Raising a lower bound a few operators at a time: two C–C π bonds of pentalene, with one electron removed

Pentalene (C₈H₆, SMILES C1=CC2=CC=CC2=C1, with its heavy atoms numbered from the left). Bond lengths in Å: C3–C4, C7–C8 1.35. We keep 4 electrons in 4 delocalized RHF/6-31G orbitals, named by their main parts, and freeze the other 50. Filled in the mean field: 1 = p(C3) + p(C4) + p(C7) + p(C8), 2 = p(C3) + p(C4) − p(C7) − p(C8). Empty: 3 = p(C3) − p(C4) + p(C7) − p(C8), 4 = p(C3) − p(C4) − p(C7) + p(C8).

Let a_p and b_p remove an up and a down electron from orbital p, and E_pq = a_p†a_q + b_p†b_q. Then H = Σ h_pq E_pq + ½ Σ (pq|rs) (E_pq E_rs − δ_qr E_ps) is defined by these rounded integrals, with h_pq = h_qp and (pq|rs) = (qp|rs) = (rs|pq). Any others are set to zero. That can drop small repulsion integrals, apart from their mean field, which we add to h. With that and the rounding, this H is only a model of the active space. Energies are in millihartree.
h11 = −1358, h22 = −1194, h33 = −984, h44 = −868, h13 = −99, h24 = −72
(11|11) = 369, (11|22) = 324, (11|33) = 339, (11|44) = 362, (22|22) = 309, (22|33) = 327, (22|44) = 326, (33|33) = 364, (33|44) = 351, (44|44) = 373
(12|12) = 97, (13|13) = 68, (14|14) = 66, (23|23) = 82, (24|24) = 60, (34|34) = 127
(11|13) = 47, (11|24) = 43, (22|13) = 5, (22|24) = 6, (33|13) = −7, (33|24) = −8, (44|13) = 37, (44|24) = 36
(12|14) = 20, (12|23) = −42, (12|34) = 106, (13|24) = 63, (14|23) = 54, (14|34) = 13, (23|34) = −57

Here we take one electron away, and keep the same orbitals and geometry.

E₀ is the lowest energy of this finite-basis H for N↑ = 2 up and N↓ = 1 down electrons. Write u_p = a_p†a_p and d_p = b_p†b_p for the occupations. ⟨H⟩ is linear in the moments, the expectation values of normal-ordered products, which make up the reduced density matrices (RDMs). As H is real, we can take the state to be real, so that a product and its adjoint have the same moment. Minimizing ⟨H⟩ over all values of the moments that meet a chosen set of necessary conditions is a semidefinite program, and gives a lower bound (the variational 2-RDM method, or bootstrap).

The N-representability conditions that we impose are:
- Sum rules: ⟨(N↑ − 2)X⟩ = ⟨(N↓ − 1)X⟩ = 0, where X is 1, a_p†a_q or b_p†b_q.
- Products of occupations have the moments of some probability distribution over determinants. Any other moment has the box bounds ±0.5.
- The square O†O has ⟨O†O⟩ ≥ 0 for every real combination O of the operators in a chosen basis, so that their moment matrix ⟨A†B⟩ is positive semidefinite. It has a block for each way of changing N↑ and N↓: a†a (with b†b and 1), a†b, b†a, aa, ba, bb, a†a†, a†b†, b†b†, a, b, a† and b†. Complete blocks give the P (pair), Q (hole pair) and G (particle–hole) conditions.

This H is small enough to diagonalize, so we do that first. To make a trial state, we take the main kets of the exact lowest state, and optimize and round their amplitudes. This trial state, which we don't normalize, gives an upper bound. In its kets, pq creates the singlet pair a_p†b_q† + a_q†b_p†, pp creates a_p†b_p†, and a lone p creates a_p†.
ψ = 200|11 2⟩ − 18|33 2⟩ − 17|23 1⟩ + 13|34 1⟩ − 13|44 2⟩ + 8|22 4⟩ − 6|11 4⟩
Its energy is U ≈ −3016.258, and its correlation energy, counted from its first ket, is 26. The orbitals hold 1.95, 0.99, 0.04 and 0.02 electrons. By the gap we mean U minus the lower bound, and by a gain or loss a rise or fall of the lower bound. We also solve with complete blocks beforehand, and use that bound and E₀ to judge our progress and decide when to stop.

We start from 41 operators, and add 25 by a quick search that, after each solve, takes the candidate with the highest estimated gain per operator. That gives this basis:
Complete blocks: a, b, a†, b†
Block a†a: 1, u1, a1†a3, u2, a2†a4, u3, a4†a2, u4, d1, b1†b3, d2, b2†b4, b3†b1, d3, d4
Block a†b: all but a1†b2, a2†b1, a2†b3, a3†b4, a4†b1 and a4†b3
Block b†a: b1†a1, b2†a2, b3†a3, b4†a4
Block aa: a3a1, a4a2
Block ba: all but b2a1, b4a1 and b3a2
Block bb: b3b1, b4b2
Block a†b†: a1†b1†, a2†b2†, a3†b3†, a4†b4†
The bound is then −3025.64.

At each step we look for single operators or small groups that would rule out the current minimizer, and shortlist them, mainly by cheap estimates that use ψ. We try each candidate by solving again, and keep the one that raises the bound most per operator. Those that we show or work through are picked afterwards: the winner, and a sample that favours large gains and violations. Choices are made before rounding, and ties or very near ties are broken arbitrarily. Gains, losses and computed bounds follow from the rounded gaps, so a very small gain or loss shows as zero. Moments, matrix entries, weights and other diagnostics are each rounded from unrounded values, so they can disagree in the last digits, or show as zero when small. Numbers are computed in floating point unless they are called proved. Proved bounds are rounded outwards, and the windows between them come from the printed numbers, as do percentages. By the minimizer we mean the optimal moments, taken near their analytic centre if they aren't unique.

The dual solution is a certificate: it writes ⟨H⟩ as the bound plus nonnegative terms, such as weighted squares. A term's slack is its value in ψ, so the slacks add up to the gap and show where the bound, or ψ, falls short. In a tight certificate, an operator's square can therefore have a large weight only if the operator nearly annihilates ψ. A certificate's split into squares isn't unique, so squares that we quote in different places can come from different splits. If a square averages to −v at the minimizer, forcing it up to zero should raise the bound by about kv²/2, where k is its stiffness. A new operator often gains more than that, since it allows other squares too. One extra solve gives the stiffness of every square: 1/k = gᵀ(∇²Φ)⁻¹g, where g is the gradient of that average with respect to the independent moments, and Φ = −μ Σ log det is the interior-point solver's barrier, summed over the blocks and scalar inequalities, at the central path's point with μ = gap/200.

Step 1. The gap is 9.38. We try 20 candidates, and show 10.
Terms with most slack, taking at most one from each block: the square of b4a4 + 0.8 b4a2 + 0.57 b2a4 + 0.18 b1a1 + … with weight 252 has 2.3; the square of u3 + 0.8 b2†b4 + 0.76 u1 − 1.23 + … with weight 147 has 1.9.
(a) The minimizer has ⟨a1†b2†b4a3⟩ = −0.021 (0.000 in ψ; coefficient 126 in ⟨H⟩, counting every term with this moment). For A = a1†b4, B = a3†b2 and C = a2†b3,
⟨A†A⟩ = ⟨d4⟩ − ⟨u1d4⟩ = 0.0153
⟨A†B⟩ = −⟨a1†b2†b4a3⟩ = 0.0207, ⟨B†B⟩ = ⟨d2⟩ − ⟨u3d2⟩ = 0.0281
⟨A†C⟩ = −⟨a1†b3†b4a2⟩ = 0.0074, ⟨B†C⟩ = −⟨a2†b2†b3a3⟩ = 0.0012, ⟨C†C⟩ = ⟨d3⟩ − ⟨u2d3⟩ = 0.011
So O = A − 0.7B − 0.5C has ⟨O†O⟩ = −0.0037, against 0.0018 in ψ.
Adding a2†b3 would give the enlarged matrix the lowest eigenvalue −0.0021, whose eigenvector's square has stiffness 29000, which suggests a gain of 0.06. It gains 0.17.
(b) The minimizer has ⟨b1†b2†b4b3⟩ = −0.067 (0.00 in ψ; coefficient 18 in ⟨H⟩), ⟨d2⟩ = 0.03, ⟨d3⟩ = 0.02, ⟨d1d3⟩ = 0 and ⟨d2d4⟩ = 0. For O = b1†b3 + 0.9 b4†b2,
⟨O†O⟩ = [⟨d3⟩ − ⟨d1d3⟩] + 0.81[⟨d2⟩ − ⟨d2d4⟩] + 1.8⟨b1†b2†b4b3⟩ = 0.020 + 0.024 − 0.121 = −0.077, against 0.026 in ψ.
Adding b4†b2 would give eigenvalue −0.055 and stiffness 520, so we expect 0.79. It gains 2.66.
(c) The minimizer has ⟨a1†b1†b4a2⟩ = −0.055 (0.00 in ψ; coefficient 40 in ⟨H⟩), ⟨d1⟩ = 0.93 (0.96 in ψ), ⟨d4⟩ = 0.02, ⟨u1d4⟩ = 0 and ⟨u2d1⟩ = 0.92. For O = a2†b1 − 0.9 a1†b4,
⟨O†O⟩ = [⟨d1⟩ − ⟨u2d1⟩] + 0.81[⟨d4⟩ − ⟨u1d4⟩] + 1.8⟨a1†b1†b4a2⟩ = 0.010 + 0.016 − 0.099 = −0.073, against 0.0008 in ψ.
Adding a2†b1 would give eigenvalue −0.051 and stiffness 1200, so we expect 1.6. It gains 1.85.
Gains from other candidates: a3†a1 → 1.53; a4†b3 → 0.62; b2a1 → 1.57; b4a1 → 0.26; b4a1 and b3a2 → 1.16; b3a2 → 0.82; a2†b4† → 1.21.
We keep b4†b2. The new certificate has b4†b2 in the square of u3 + 0.82 a1†a3 + 0.42 b4†b2 − 1.1 + …, with weight 183, and its cross terms with b4†b2 supply all of the coefficient 126 of ⟨a1†b2†b4a3⟩ in ⟨H⟩.

Step 2. The gap is 6.72. We try 18 candidates, and show 6.
Slack in each block or other part of the certificate, leaving out any that rounds to zero: determinants 0.2, a†a 2.4, a†b 0.4, aa 0.7, ba 2.4, a†b† 0.6.
Terms with most slack: the square of b4a4 + 0.88 b4a2 + 0.56 b2a4 + 0.17 b3a1 + … with weight 262 has 1.8; the square of b1†b3 + 0.72 a1†a3 + 0.65 a2†a4 + 0.51 d1 + … with weight 74 has 1.4.
The off-diagonal moments that lower the minimizer's energy most, relative to ψ, are ⟨a2†b1†b3a4⟩ = −0.095 (−0.063 in ψ; coefficient 126 in ⟨H⟩), ⟨a1†b1†b2a2⟩ = −0.016 (−0.001 in ψ; coefficient 194 in ⟨H⟩) and ⟨a1†b1†b3a3⟩ = −0.105 (−0.087 in ψ; coefficient 136 in ⟨H⟩).
The minimizer has ⟨a2†b1†b3a4⟩ = −0.095 (−0.063 in ψ; coefficient 126 in ⟨H⟩) and ⟨a1†b1†b3a3⟩ = −0.105 (−0.087 in ψ; coefficient 136 in ⟨H⟩). For A = b1†b3, B = u2, C = a3†a1 and D = a4†a2,
⟨A†A⟩ = ⟨d3⟩ − ⟨d1d3⟩ = 0.0244
⟨A†B⟩ = ⟨u2b1†b3⟩ = 0.089, ⟨B†B⟩ = ⟨u2⟩ = 0.97
⟨A†C⟩ = ⟨a1†b1†b3a3⟩ = −0.105, ⟨B†C⟩ = ⟨u2a1†a3⟩ = 0.00, ⟨C†C⟩ = ⟨u1⟩ − ⟨u1u3⟩ = 0.96
⟨A†D⟩ = ⟨a2†b1†b3a4⟩ = −0.095, ⟨B†D⟩ = 0, ⟨C†D⟩ = −⟨a1†a4†a3a2⟩ = 0.02, ⟨D†D⟩ = ⟨u2⟩ − ⟨u2u4⟩ = 0.97
So O = A − 0.1B + 0.1C + 0.1D has ⟨O†O⟩ = −0.0040, against 0.0022 in ψ.
Adding a3†a1 would give eigenvalue −0.010 and stiffness 19000, so we expect 1.0. It gains 1.31.
Other candidates:
add | lowest eigenvector of the enlarged matrix | eigenvalue −v | eigenvector's square in ψ | k | kv²/2 | gain
a2†b1 | 0.7 a2†b1 − 0.7 a1†b4 + 0.2 a3†b2 | −0.053 | 0.0006 | 850 | 1.2 | 1.08
b2a1 | 0.5 b2a3 − 0.5 b4a3 − 0.5 b3a4 − 0.5 b2a1 + … | −0.0081 | 0.0017 | 7300 | 0.24 | 0.46
b4b1, b3b2 | 0.7 b4b1 + 0.7 b3b2 | −0.0044 | 0 | 12000 | 0.12 | 0.10
a1†a4†, a2†a3† | 0.7 a2†a3† + 0.7 a1†a4† | −0.014 | 0.0006 | 6300 | 0.62 | 0.77
a2†b4† | 0.7 a1†b1† + 0.7 a2†b4† + 0.2 a2†b2† + 0.07 a3†b3† + … | −0.040 | 0.0069 | 780 | 0.62 | 0.81
We keep a3†a1.

Step 3. The gap is 5.41. We try 18 candidates, and show 8.
The minimizer has ⟨a2†b1†b3a4⟩ = −0.085 (−0.063 in ψ; coefficient 126 in ⟨H⟩), ⟨d3a2†a4⟩ = 0.0000 (−0.005 in ψ; coefficient −16 in ⟨H⟩), ⟨a1†b4†b3a2⟩ = −0.0085 (−0.0056 in ψ; coefficient 212 in ⟨H⟩), ⟨u1d4⟩ = 0.005, ⟨u2d1⟩ = 0.93, ⟨u2d3⟩ = 0.019, ⟨u4d3⟩ = 0.008, ⟨u2b1†b3⟩ = 0.084, ⟨a1†b4†b1a2⟩ = 0.001 and ⟨a1†b4†b3a4⟩ = 0.0016. For O = b3a4 − 0.8 b3a2 − 0.7 b4a1 + 0.2 b1a2,
⟨O†O⟩ = ⟨u4d3⟩ + 0.64⟨u2d3⟩ + 0.49⟨u1d4⟩ + 0.04⟨u2d1⟩ − 1.6⟨d3a2†a4⟩ − 1.4⟨a1†b4†b3a4⟩ + 0.4⟨a2†b1†b3a4⟩ + 1.12⟨a1†b4†b3a2⟩ − 0.32⟨u2b1†b3⟩ − 0.28⟨a1†b4†b1a2⟩ = 0.0598 (diagonal) − 0.0729 (cross terms) = −0.0131, against 0.0050 in ψ.
Adding b4a1 and b3a2 would give eigenvalue −0.0068 and stiffness 18000, so we expect 0.42. They gain 0.48, and separately they gain 0.04 and 0.28.
Other candidates:
add | eigenvector | −v | in ψ | k | kv²/2 | gain
a2†a1, b1†b4 | 0.7 a2†a1 + 0.7 b1†b4 | −0.037 | 0.010 | 1100 | 0.75 | 0.76
a2†b1 | 0.7 a2†b1 − 0.7 a1†b4 + 0.2 a3†b2 | −0.045 | 0.0006 | 1100 | 1.1 | 1.26
a2†b3 | 0.8 a1†b4 − 0.5 a2†b3 − 0.3 a3†b2 | −0.0019 | 0.00076 | 24000 | 0.04 | 0.05
a4†b1 | 0.9 a1†b4 − 0.4 a3†b2 − 0.06 a4†b1 | −0.0032 | 0.00020 | 48000 | 0.25 | 0.12
b2a1 | 0.6 b4a3 − 0.5 b2a3 + 0.4 b2a1 + 0.4 b3a4 + … | −0.0093 | 0.0016 | 8800 | 0.38 | 0.90
b3a2 | 0.8 b3a4 − 0.5 b3a2 − 0.2 b2a3 − 0.2 b1a4 + … | −0.0041 | 0.0024 | 16000 | 0.13 | 0.28
a2†b4† | 0.7 a1†b1† + 0.7 a2†b4† + 0.1 a2†b2† + 0.07 a3†b3† + … | −0.032 | 0.0068 | 1000 | 0.51 | 0.84
We keep a2†b1.

Step 4. The gap is 4.15. We try 17 candidates, and show 9.
Slack by part: determinants 0.46, a†a 1.05, a†b 0.28, aa 0.74, ba 1.01, a†b† 0.61.
Terms with most slack: the square of a4a2 + 0.8 a3a1 with weight 65 has 0.7; the square of a1†b1† + 0.85 a2†b2† + 0.09 a3†b3† + 0.07 a4†b4† with weight 95 has 0.6; the square of b4a4 + 0.7 b2a4 + 0.34 b4a2 + 0.21 b1a3 + … with weight 319 has 0.5.
The minimizer has ⟨d3a2†a4⟩ = 0.0017 (−0.005 in ψ; coefficient −16 in ⟨H⟩), ⟨a2†b1†b3a4⟩ = −0.085 (−0.063 in ψ; coefficient 126 in ⟨H⟩), ⟨u2d1⟩ = 0.93, ⟨u2d3⟩ = 0.016, ⟨u4d3⟩ = 0.0094 and ⟨u2b1†b3⟩ = 0.074. For O = b3a4 − 0.6 b3a2 + 0.14 b1a2,
⟨O†O⟩ = ⟨u4d3⟩ + 0.36⟨u2d3⟩ + 0.0196⟨u2d1⟩ − 1.2⟨d3a2†a4⟩ + 0.28⟨a2†b1†b3a4⟩ − 0.168⟨u2b1†b3⟩ = 0.0094 + 0.0058 + 0.0182 − 0.0020 − 0.0238 − 0.0124 = −0.0048, against 0.0034 in ψ.
Adding b3a2 would give eigenvalue −0.0041 and stiffness 18000, so we expect 0.15. It gains 0.38.
Other candidates:
add | eigenvector | −v | in ψ | k | kv²/2 | gain
a1†b2 | 0.7 a1†b2 − 0.6 a2†b1 − 0.4 a1†b4 + 0.3 a3†b2 | −0.014 | 0.0003 | 11000 | 1.1 | 1.57
a4a1, a3a2 | 0.8 a4a1 + 0.7 a3a2 | −0.010 | 0.0006 | 5800 | 0.29 | 0.32
b2a1 | 0.6 b4a3 − 0.5 b2a3 + 0.4 b2a1 + 0.4 b3a4 + … | −0.010 | 0.0018 | 9500 | 0.48 | 0.93
b4a1, b3a2 | 0.6 b3a4 − 0.6 b3a2 − 0.5 b4a1 + 0.1 b4a3 + … | −0.0082 | 0.00035 | 21000 | 0.71 | 0.83
a1†a4†, a2†a3† | 0.8 a2†a3† + 0.7 a1†a4† | −0.010 | 0.0006 | 5800 | 0.29 | 0.32
a2†b4† | 0.7 a1†b1† + 0.6 a2†b2† − 0.2 a2†b4† + 0.07 a3†b3† + … | −0.00090 | 0.0025 | 69000 | 0.03 | 0.07
a3†b1† | 0.8 a1†b1† + 0.6 a2†b2† + 0.3 a3†b1† + 0.09 a3†b3† + … | −0.0023 | 0.0035 | 26000 | 0.07 | 0.22
a4†b2† | 0.8 a1†b1† + 0.6 a2†b2† + 0.08 a3†b3† + 0.05 a4†b2† + … | −0.0022 | 0.0043 | 49000 | 0.12 | 0.23
We keep a1†b2. Since a1†b2 puts an electron into the nearly full orbital 1, it nearly annihilates ψ, and its square averages to only 0.0015 there. The new certificate has a1†b2 in the square of a1†b2 − 0.63 a2†b1 − 0.28 a1†b4 + 0.18 a3†b2, with weight 127, and its cross terms with a1†b2 supply 161 of the coefficient 194 of ⟨a1†b1†b2a2⟩ in ⟨H⟩.

Step 5. The gap is 2.578. We try 13 candidates, and show 7.
Terms with most slack: the square of a4a2 + 0.54 a3a1 with weight 96 has 0.8; the square of u3 + 0.91 u1 + 0.83 b2†b4 − 1.23 + … with weight 112 has 0.5; the square of b4a4 + 0.58 b2a4 + 0.22 b4a2 + 0.16 b1a3 + … with weight 478 has 0.28.
The minimizer has ⟨a2†b1†b3a4⟩ = −0.0752 (−0.063 in ψ; coefficient 126 in ⟨H⟩), ⟨d4a1†a3⟩ = 0.00207 (0.0000 in ψ; coefficient 74 in ⟨H⟩), ⟨u1d4⟩ = 0.0046, ⟨u2d1⟩ = 0.949, ⟨u3d4⟩ = 0.00424, ⟨u4d3⟩ = 0.0064, ⟨a1†b4†b1a2⟩ = −0.0014, ⟨a1†b4†b3a4⟩ = 0.0004, ⟨a2†b1†b4a3⟩ = −0.0583 and ⟨a3†b4†b3a4⟩ = 0.00409. For O = b4a3 + 0.7 b3a4 − 0.4 b4a1 + 0.11 b1a2,
⟨O†O⟩ = ⟨u3d4⟩ + 0.49⟨u4d3⟩ + 0.16⟨u1d4⟩ + 0.0121⟨u2d1⟩ + 1.4⟨a3†b4†b3a4⟩ − 0.8⟨d4a1†a3⟩ + 0.22⟨a2†b1†b4a3⟩ − 0.56⟨a1†b4†b3a4⟩ + 0.154⟨a2†b1†b3a4⟩ − 0.088⟨a1†b4†b1a2⟩ = 0.01959 (diagonal) − 0.02044 (cross terms) = −0.00085, against 0.00065 in ψ.
Adding b4a1 would give eigenvalue −0.00060 and stiffness 62000, so we expect 0.011. It gains 0.041.
Other candidates:
add | eigenvector | −v | in ψ | k | kv²/2 | gain
a2†b3, a4†b1 | 0.7 a1†b2 + 0.5 a2†b3 + 0.4 a1†b4 + 0.2 a2†b1 + … | −0.010 | 0.0010 | 3700 | 0.19 | 0.409
a4†b1 | 0.8 a1†b2 + 0.6 a1†b4 + 0.2 a2†b1 − 0.1 a4†b1 + … | −0.0061 | 0.00077 | 7700 | 0.14 | 0.222
b2a1, b4a1, b3a2 | 0.7 b3a4 − 0.6 b3a2 − 0.3 b4a1 + 0.3 b2a1 + … | −0.0068 | 0.00018 | 18000 | 0.42 | 0.541
b2a1, b3a2 | 0.7 b3a4 − 0.5 b3a2 + 0.3 b2a1 − 0.3 b2a3 + … | −0.0057 | 0.00063 | 19000 | 0.31 | 0.459
b3a2 | 0.8 b3a4 − 0.5 b3a2 − 0.2 b2a3 + 0.1 b1a2 + … | −0.0038 | 0.0020 | 17000 | 0.12 | 0.288
b4b1, b3b2 | 0.7 b4b1 + 0.7 b3b2 | −0.0026 | 0 | 44000 | 0.15 | 0.183
We keep b3a2. Since b3a2 takes an electron from the nearly empty orbital 3, it nearly annihilates ψ, and its square averages to only 0.015 there. The new certificate has b3a2 in the square of b3a4 + 0.72 b4a3 − 0.53 b2a3 − 0.15 b3a2 + …, with weight 230, and its cross terms with b3a2 supply 36 of the coefficient 164 of ⟨a2†b3†b2a3⟩ in ⟨H⟩.

Step 6. The gap is 2.290. We try 12 candidates, and show 9.
(a) The minimizer has ⟨u1d2⟩ = 0.019 (0.007 in ψ) and ⟨a1†b3†b2a2⟩ = 0.001 (−0.003 in ψ; coefficient −84 in ⟨H⟩). For A = a1†b2, B = a2†b3 and C = a4†b1,
⟨A†A⟩ = ⟨d2⟩ − ⟨u1d2⟩ = 0.002
⟨A†B⟩ = −⟨a1†b3†b2a2⟩ = −0.0010, ⟨B†B⟩ = ⟨d3⟩ − ⟨u2d3⟩ = 0.004
⟨A†C⟩ = −⟨a1†b1†b2a4⟩ = 0.062, ⟨B†C⟩ = −⟨a2†b1†b3a4⟩ = 0.069, ⟨C†C⟩ = ⟨d1⟩ − ⟨u4d1⟩ = 0.95
So O = A + 0.9B − 0.1C has ⟨O†O⟩ = −0.012, against less than 0.0001 in ψ.
Adding a2†b3 and a4†b1 would give eigenvalue −0.010 and stiffness 4300, so we expect 0.22. They gain 0.430, and separately they gain 0.019 and 0.212.
(b) The minimizer has ⟨u1d2⟩ = 0.019 (0.007 in ψ). For A = a1†b2 and B = a4†b1,
⟨A†A⟩ = ⟨d2⟩ − ⟨u1d2⟩ = 0.0017
⟨A†B⟩ = −⟨a1†b1†b2a4⟩ = 0.062, ⟨B†B⟩ = ⟨d1⟩ − ⟨u4d1⟩ = 0.95
So O = A − 0.07B has ⟨O†O⟩ = −0.0023, against 0.00087 in ψ.
Adding a4†b1 would give eigenvalue −0.0052 and stiffness 9300, so we expect 0.13. It gains 0.212.
(c) The minimizer has ⟨a1†a4†a3a2⟩ = −0.0097 (−0.006 in ψ; coefficient 86 in ⟨H⟩), ⟨u3a2†a4⟩ = −0.004 (0.000 in ψ; coefficient 98 in ⟨H⟩), ⟨u2u3⟩ = 0.0049 (0.0078 in ψ), ⟨u1u4⟩ = 0.005, ⟨u3u4⟩ = 0.008 and ⟨u4a1†a3⟩ = 0.003. For O = a4a1 + a3a2 − 0.5 a4a3,
⟨O†O⟩ = ⟨u1u4⟩ + ⟨u2u3⟩ + 0.25⟨u3u4⟩ + 2⟨a1†a4†a3a2⟩ − ⟨u4a1†a3⟩ + ⟨u3a2†a4⟩ = 0.0050 + 0.0049 + 0.0020 − 0.0194 − 0.0030 − 0.0040 = −0.0145, against 0.0015 in ψ.
Adding a4a1, a3a2 and a4a3 would give eigenvalue −0.0065 and stiffness 12000, so we expect 0.25. They gain 0.313, though none of them helps alone.
Gains from other candidates: a2†b3 → 0.019; a4†b3 → 0.047; a4a1 and a3a2 → 0.121; b2a1 → 0.171; a1†a2†, a1†a4† and a2†a3† → 0.313; a4†b2† → 0.007.
We keep a2†b3 and a4†b1. The new certificate has a4†b1 in the square of a1†b4 + 0.83 a2†b3 + 0.7 a1†b2 − 0.17 a4†b1 + …, with weight 78, and its cross terms with a4†b1 supply 27 of the coefficient 132 of ⟨a1†b1†b4a4⟩ in ⟨H⟩.

Step 7. The gap is 1.860. We try 12 candidates, and show 7.
Slack by part: determinants 0.15, a†a 0.64, a†b 0.15, aa 0.73, ba 0.19.
Terms with most slack: the square of a4a2 + 0.7 a3a1 with weight 75 has 0.74; the square of b1†b3 + 0.34 u2 + 0.34 a2†a4 − 0.37 + … with weight 157 has 0.40; 37⟨u1u4d3⟩ has 0.15.
(a) The minimizer has ⟨u2u3⟩ = 0.002 (0.008 in ψ) and ⟨u3⟩ = 0.024 (0.019 in ψ). For A = a2†a3† and B = a1†a4†,
⟨A†A⟩ = 1 − ⟨u2⟩ − ⟨u3⟩ + ⟨u2u3⟩ = 0.000
⟨A†B⟩ = ⟨a1†a4†a3a2⟩ = −0.0079, ⟨B†B⟩ = 1 − ⟨u1⟩ − ⟨u4⟩ + ⟨u1u4⟩ = 0.002
So O = A + 0.9B has ⟨O†O⟩ = −0.013, against 0.0011 in ψ.
Adding a1†a4† and a2†a3† would give eigenvalue −0.0066 and stiffness 13000, so we expect 0.28. They gain 0.337.
(b) The minimizer has ⟨u1u4⟩ = 0.000 (0.005 in ψ), ⟨u2u3⟩ = 0.002 (0.008 in ψ) and ⟨a1†a4†a3a2⟩ = −0.0079 (−0.0056 in ψ; coefficient 86 in ⟨H⟩). For O = a4a1 + 0.9 a3a2,
⟨O†O⟩ = ⟨u1u4⟩ + 0.81⟨u2u3⟩ + 1.8⟨a1†a4†a3a2⟩ = 0.0000 + 0.0016 − 0.0142 = −0.0126, against 0.0011 in ψ.
Adding a4a1 and a3a2 would give eigenvalue −0.0066 and stiffness 13000, so we expect 0.28. They gain 0.337, though neither helps alone.
Gains from other candidates: a1†a2, a2†a1 and a3†a4 → 0.124; a2†a1, a3†a4 and b2†b3 → 0.149; a3†b4 → 0.156; a2a1, a4a1 and a3a2 → 0.458; b4a1 → 0.196.
We keep b4a1.

Step 8. The gap is 1.664. We try 12 candidates, and show 8.
add | eigenvector | −v | in ψ | k | kv²/2 | gain
a2†a1, a3†a4, b2†b3 | 0.7 a3†a4 + 0.6 a2†a1 − 0.4 b2†b3 | −0.0031 | 0.0079 | 39000 | 0.19 | 0.182
a2†a1, a3†a4, b3†b2 | 0.7 a3†a4 + 0.5 a2†a1 + 0.4 b3†b2 | −0.0033 | 0.0066 | 41000 | 0.22 | 0.205
a4†b3 | 0.6 a3†b2 + 0.6 a1†b2 + 0.5 a2†b1 + 0.3 a4†b3 + … | −0.00054 | 0.00019 | 160000 | 0.023 | 0.031
a2a1, a4a1, a3a2 | 0.8 a4a1 + 0.6 a3a2 + 0.04 a2a1 | −0.0073 | 0.00021 | 18000 | 0.48 | 0.462
a4a1, a3a2 | 0.8 a4a1 + 0.7 a3a2 | −0.0061 | 0.00060 | 16000 | 0.30 | 0.328
b4b1, b3b2 | 0.7 b4b1 + 0.7 b3b2 | −0.0013 | 0 | 75000 | 0.063 | 0.065
a1†a4†, a2†a3† | 0.8 a2†a3† + 0.7 a1†a4† | −0.0061 | 0.00060 | 16000 | 0.30 | 0.328
a1†a4†, a2†a3†, a3†a4† | 0.8 a2†a3† + 0.6 a1†a4† + 0.04 a3†a4† | −0.0073 | 0.00021 | 18000 | 0.48 | 0.462
We keep a4a1 and a3a2.

Step 9. The gap is 1.336. We try 12 candidates, and show 8.
Terms with most slack: the square of a4a2 + 0.73 a3a1 with weight 71 has 0.74; the square of b1†b3 − 0.63 b2†b4 − 0.57 u1 + 0.52 a2†a4 + … with weight 130 has 0.21.
add | eigenvector | −v | in ψ | k | kv²/2 | gain
a1†a4, a2†a3, b2†b1 | 0.7 a2†a3 − 0.7 a1†a4 − 0.1 b2†b1 | −0.010 | 0.0007 | 15000 | 0.75 | 0.630
a4†b3 | 0.6 a3†b2 + 0.5 a2†b1 + 0.4 a1†b2 + 0.4 a4†b3 + … | −0.00051 | 0.00028 | 180000 | 0.023 | 0.036
a2a1 | 0.8 a4a1 + 0.6 a3a2 + 0.04 a2a1 | −0.0018 | 0.00039 | 81000 | 0.13 | 0.134
a4a3 | 0.7 a4a1 + 0.6 a3a2 − 0.5 a4a3 | −0.00088 | 0.00046 | 29000 | 0.011 | 0.029
b2a1 | 0.6 b2a3 − 0.5 b2a1 − 0.4 b4a3 + 0.3 b3a2 + … | −0.00066 | 0.00020 | 110000 | 0.024 | 0.053
b2b1, b4b3 | 0.7 b2b1 + 0.7 b4b3 | −0.0019 | 0 | 32000 | 0.058 | 0.066
b4b1, b3b2 | 0.7 b4b1 + 0.7 b3b2 | −0.0012 | 0 | 88000 | 0.063 | 0.069
a1†a4†, a2†a3†, a3†a4† | 0.8 a2†a3† + 0.6 a1†a4† + 0.04 a3†a4† | −0.0018 | 0.00039 | 81000 | 0.13 | 0.134
We keep a1†a4, a2†a3 and b2†b1. To see why a2†a3 and b2†b1 go together, note that a2†a3|23 1⟩ = −b2†b1|11 2⟩. These kets have amplitudes −17 and 200 in ψ, so they cancel in a2†a3 − 0.085 b2†b1. Its square averages to 0.0041 in ψ, against 0.011 for a2†a3 alone. The new certificate has b2†b1 in the square of a1†a4 − 0.96 a2†a3 + 0.13 b2†b1, with weight 48, and its cross terms with b2†b1 supply 13 of the coefficient 40 of ⟨a1†b1†b2a4⟩ in ⟨H⟩.

Step 10. The gap is 0.706. We try 22 candidates, and show 8.
Terms with most slack: the square of b1†b3 − 0.49 b2†b4 + 0.49 a2†a4 + 0.47 a1†a3 + … with weight 120 has 0.29; the square of a4a1 + 0.75 a3a2 with weight 102 has 0.09.
add | eigenvector | −v | in ψ | k | kv²/2 | gain
a3†a4 | 0.7 a1†a4 − 0.7 a2†a3 + 0.1 a3†a4 + 0.09 b2†b1 | −0.00012 | 0.00024 | 320000 | 0.002 | 0.006
a4†b3 | 0.7 a2†b1 + 0.6 a3†b2 + 0.4 a4†b3 + 0.2 a1†b2 + … | −0.00066 | 0.00012 | 110000 | 0.024 | 0.032
a2a1 | 0.9 a4a1 + 0.5 a3a2 + 0.04 a2a1 | −0.0019 | 0.00042 | 59000 | 0.11 | 0.162
b2a1 | 0.6 b2a3 − 0.5 b4a3 − 0.5 b2a1 + 0.3 b3a2 + … | −0.0010 | 0.00002 | 100000 | 0.050 | 0.121
b2b1, b3b2, b4b3 | 0.7 b2b1 + 0.6 b4b3 − 0.4 b3b2 | −0.0031 | 0 | 27000 | 0.13 | 0.123
b2b1, b4b3 | 0.7 b2b1 + 0.7 b4b3 | −0.0024 | 0 | 36000 | 0.10 | 0.090
b4b1, b3b2 | 0.7 b4b1 + 0.7 b3b2 | −0.0021 | 0 | 62000 | 0.14 | 0.122
a1†a4†, a2†a3†, a3†a4† | 0.9 a2†a3† + 0.5 a1†a4† + 0.04 a3†a4† | −0.0019 | 0.00042 | 59000 | 0.11 | 0.162
We keep a2a1.

Step 11. The gap is 0.544. We try 23 candidates, and show 7.
(a) The minimizer has ⟨b1†b4†b3b2⟩ = −0.0024 (0.0000 in ψ; coefficient 86 in ⟨H⟩), ⟨d1d4⟩ = 0 and ⟨d2d3⟩ = 0. For O = b4b1 + b3b2,
⟨O†O⟩ = ⟨d1d4⟩ + ⟨d2d3⟩ + 2⟨b1†b4†b3b2⟩ = 0.0000 + 0.0000 − 0.0048 = −0.0048, against 0 in ψ.
Adding b4b1 and b3b2 would give eigenvalue −0.0024 and stiffness 60000, so we expect 0.17. They gain 0.138, though neither helps alone.
(b) The minimizer has ⟨d2a1†a3⟩ = 0.00159 (0.0000 in ψ; coefficient 10 in ⟨H⟩), ⟨a2†b3†b2a3⟩ = 0.00582 (0.0070 in ψ; coefficient 164 in ⟨H⟩), ⟨u1d2⟩ = 0.0082, ⟨u2d1⟩ = 0.959, ⟨u2d3⟩ = 0.0152, ⟨u3d2⟩ = 0.00675, ⟨u2b1†b3⟩ = 0.0828, ⟨a1†b2†b1a2⟩ = −0.0007, ⟨a1†b2†b3a2⟩ = 0.00656 and ⟨a2†b1†b2a3⟩ = 0.0747. For O = b2a3 − 0.6 b2a1 + 0.6 b3a2 − 0.13 b1a2,
⟨O†O⟩ = ⟨u3d2⟩ + 0.36⟨u1d2⟩ + 0.36⟨u2d3⟩ + 0.0169⟨u2d1⟩ − 1.2⟨d2a1†a3⟩ + 1.2⟨a2†b3†b2a3⟩ − 0.26⟨a2†b1†b2a3⟩ − 0.72⟨a1†b2†b3a2⟩ + 0.156⟨a1†b2†b1a2⟩ − 0.156⟨u2b1†b3⟩ = 0.03138 (diagonal) − 0.03210 (cross terms) = −0.00072, against 0.000043 in ψ.
Adding b2a1 would give eigenvalue −0.00090 and stiffness 100000, so we expect 0.041. It gains 0.112.
(c) The minimizer has ⟨b1†b2†b4b3⟩ = −0.0023 (0.0000 in ψ; coefficient 18 in ⟨H⟩), ⟨d1d2⟩ = 0 and ⟨d3d4⟩ = 0. For O = b2b1 + b4b3,
⟨O†O⟩ = ⟨d1d2⟩ + ⟨d3d4⟩ + 2⟨b1†b2†b4b3⟩ = 0.0000 + 0.0000 − 0.0046 = −0.0046, against 0 in ψ.
Adding b2b1 and b4b3 would give eigenvalue −0.0023 and stiffness 43000, so we expect 0.11. They gain 0.096, though neither helps alone.
Gains from other candidates: a1†a2, a4†a3 and b3†b2 → 0.044; a2†a1 → 0.016; a4†a3 → 0.009; a4†b3 → 0.027.
We keep b2a1. The operator b2a1 + 1.1 b4a1 takes an electron from the combination of orbitals φ2 + 1.1φ4 (where φ_p is orbital p), which holds only 0.006 down electrons. So its square averages to only 0.00018 in ψ, against 0.0070 for b2a1 alone. The new certificate has b2a1 in the square of b3a4 + 0.89 b4a3 − 0.52 b2a3 + 0.31 b2a1 + 0.2 b4a1 − 0.17 b3a2 + …, with weight 209, and its cross terms with b2a1 supply −22 of the coefficient −84 of ⟨a1†b2†b3a2⟩ in ⟨H⟩.

Step 12. The gap is 0.432. We try 22 candidates, and show 9.
add | eigenvector | −v | in ψ | k | kv²/2 | gain
a1†a2 | 0.7 a1†a4 − 0.7 a2†a3 + 0.1 a1†a2 + 0.08 b2†b1 | −0.00017 | 0.00026 | 440000 | 0.006 | 0.010
a1†a2, b3†b2 | 0.7 a1†a4 − 0.6 a2†a3 + 0.2 a1†a2 − 0.2 b3†b2 + … | −0.00046 | 0.00044 | 150000 | 0.016 | 0.026
a2†a1 | 0.7 a1†a4 − 0.7 a2†a3 + 0.1 a2†a1 + 0.08 b2†b1 | −0.00023 | 0.00032 | 580000 | 0.015 | 0.018
a3†a4 | 0.7 a1†a4 − 0.6 a2†a3 + 0.2 a3†a4 + 0.08 b2†b1 | −0.00042 | 0.00061 | 200000 | 0.018 | 0.028
a3†b4 | 0.6 a2†b1 + 0.5 a3†b2 + 0.4 a1†b2 − 0.3 a3†b4 + … | −0.00029 | 0.000012 | 260000 | 0.011 | 0.013
a4†b3 | 0.8 a2†b1 + 0.5 a3†b2 + 0.3 a4†b3 + 0.3 a1†b2 + … | −0.00052 | 0.000028 | 160000 | 0.022 | 0.024
a4a3 | 0.7 a4a1 + 0.5 a3a2 − 0.4 a4a3 + … | −0.0014 | 0.00005 | 16000 | 0.016 | 0.051
b4b1, b3b2 | 0.7 b4b1 + 0.7 b3b2 | −0.0024 | 0 | 67000 | 0.19 | 0.145
b4b1, b3b2, b4b3 | 0.7 b4b1 + 0.6 b3b2 − 0.3 b4b3 | −0.0028 | 0 | 49000 | 0.19 | 0.185
We keep b4b1 and b3b2.

With 17 operators added, the bound is −3016.545 and the gap is 0.287. We stop here, because little is left to gain in this way.

To judge what completing one block would gain, we can add up kv²/2 over the negative eigenvectors that it would have at the last minimizer:
block | lowest eigenvalue | Σ kv²/2 | gain
a†a | −0.0028 | 0.11 | 0.219
a†b | −0.00053 | 0.022 | 0.041
b†a | 0.0002 | 0 | 0.000
aa | −0.0019 | 0.023 | 0.066
bb | −0.0018 | 0.052 | 0.040
a†a† | −0.0019 | 0.023 | 0.066
a†b† | 0.0003 | 0 | 0.000
b†b† | 0.018 | 0 | 0.000
Completing every block, which gives all of P, Q and G, would leave a gap of 0.056. Adding the T1 and T2 conditions as well, ⟨O†O + OO†⟩ ≥ 0 for every cubic O, would leave 0.053.

To see which of the first 11 choices still matter, we take each out of the final basis in turn:
operators | gain when added | loss if removed now
b4†b2 | 2.66 | 0.963
a3†a1 | 1.31 | 0.746
a2†b1 | 1.26 | 2.452
a1†b2 | 1.57 | 0.767
b3a2 | 0.288 | 0.777
a2†b3, a4†b1 | 0.430 | 0.682
b4a1 | 0.196 | 0.413
a4a1, a3a2 | 0.328 | 1.116
a1†a4, a2†a3, b2†b1 | 0.630 | 0.777
a2a1 | 0.162 | 0.156
b2a1 | 0.112 | 0.119

A cheaper search takes the candidate with the highest score per operator at each step, without trying the others. Let −v be the lowest eigenvalue that the candidate's block would have at the minimizer, and s the average in ψ of that eigenvector's square. From the same start, each score picks up to 13 operators, and stops sooner if it finds no candidate that fits. These are its picks, and the gap after each:
By the violation v: b4†b2 → 6.72; a2†b1 → 5.64; a1†b2 → 4.16; a3†a1 → 2.578; a4†b1 → 2.356; a2†b3 → 2.169; a4†b3 → 1.922; a3†b4 → 1.651; a4a1 and a3a2 → 1.335; a1†a4, a2†a3 and b2†b1 → 0.856.
By the relative violation v/(v + s): a2†b1 → 7.53; a1†b2 → 5.53; a4†b1 → 5.07; a2†b3 → 4.79; b4†b2 → 3.61; a3†a1 → 2.169; a3†b4 → 1.941; a4†b3 → 1.651; b2b1 and b4b1 → 1.631; b3b2 → 1.521; b4b3 → 1.520; b2a1 → 1.510.
By their product v²/(v + s): a2†b1 → 7.53; b4†b2 → 5.64; a1†b2 → 4.16; a3†a1 → 2.578; a4†b1 → 2.356; a2†b3 → 2.169; a4a1 and a3a2 → 1.798; a4†b3 → 1.568; a3†b4 → 1.335; a1†a4, a2†a3 and b2†b1 → 0.856.
By the estimate kv²/2, capped at gap × v/(v + s): a2†b1 → 7.53; a1†b2 → 5.53; a3†a1 → 3.87; b4†b2 → 2.578; b2a1 and b3a2 → 2.119; a4†b1 → 1.858; a4a1 and a3a2 → 1.493; b4a1 → 1.284; a1†a4, a2†a3 and b2†b1 → 0.626.
The search above left 0.706 after 13 operators.

The sum-of-squares certificate for the conditions that we chose, rounded to rational numbers and verified in exact arithmetic, proves E₀ ≥ −3016.546. These are some of its main squares:
weight | operator | slack
415 | b4a4 + 0.31 b3a3 + 0.16 b2a2 + 0.13 b2a4 + … | 0.003
355 | b3a4 + 0.41 b4a3 + 0.17 b2a1 − 0.16 b2a3 + … | 0.013
246 | b3a3 − 0.3 b2a4 + 0.26 b2a2 − 0.23 b4a2 + … | 0.003
162 | b4a3 − 0.67 b2a3 + 0.22 b2a1 − 0.19 b3a2 + … | 0.001
123 | u1 + 0.86 u3 + 0.7 b4†b2 − 0.82 + … | 0.039
82 | b1†b3 + 0.72 a1†a3 + 0.68 a2†a4 − 0.57 + … | 0.175
Note that u1|11 2⟩ = |11 2⟩. So this ket of ψ is annihilated by u1 − 1. Its square averages to 0.013 in ψ, against 1.0 for u1 alone.

With the trial state, we have proved −3016.546 ≤ E₀ ≤ −3016.258, a window of 0.288, or 1.1% of ψ's correlation energy. Our earlier diagonalization gave E₀ ≈ −3016.311, so the lower bound is off by 0.235 and the upper by 0.053.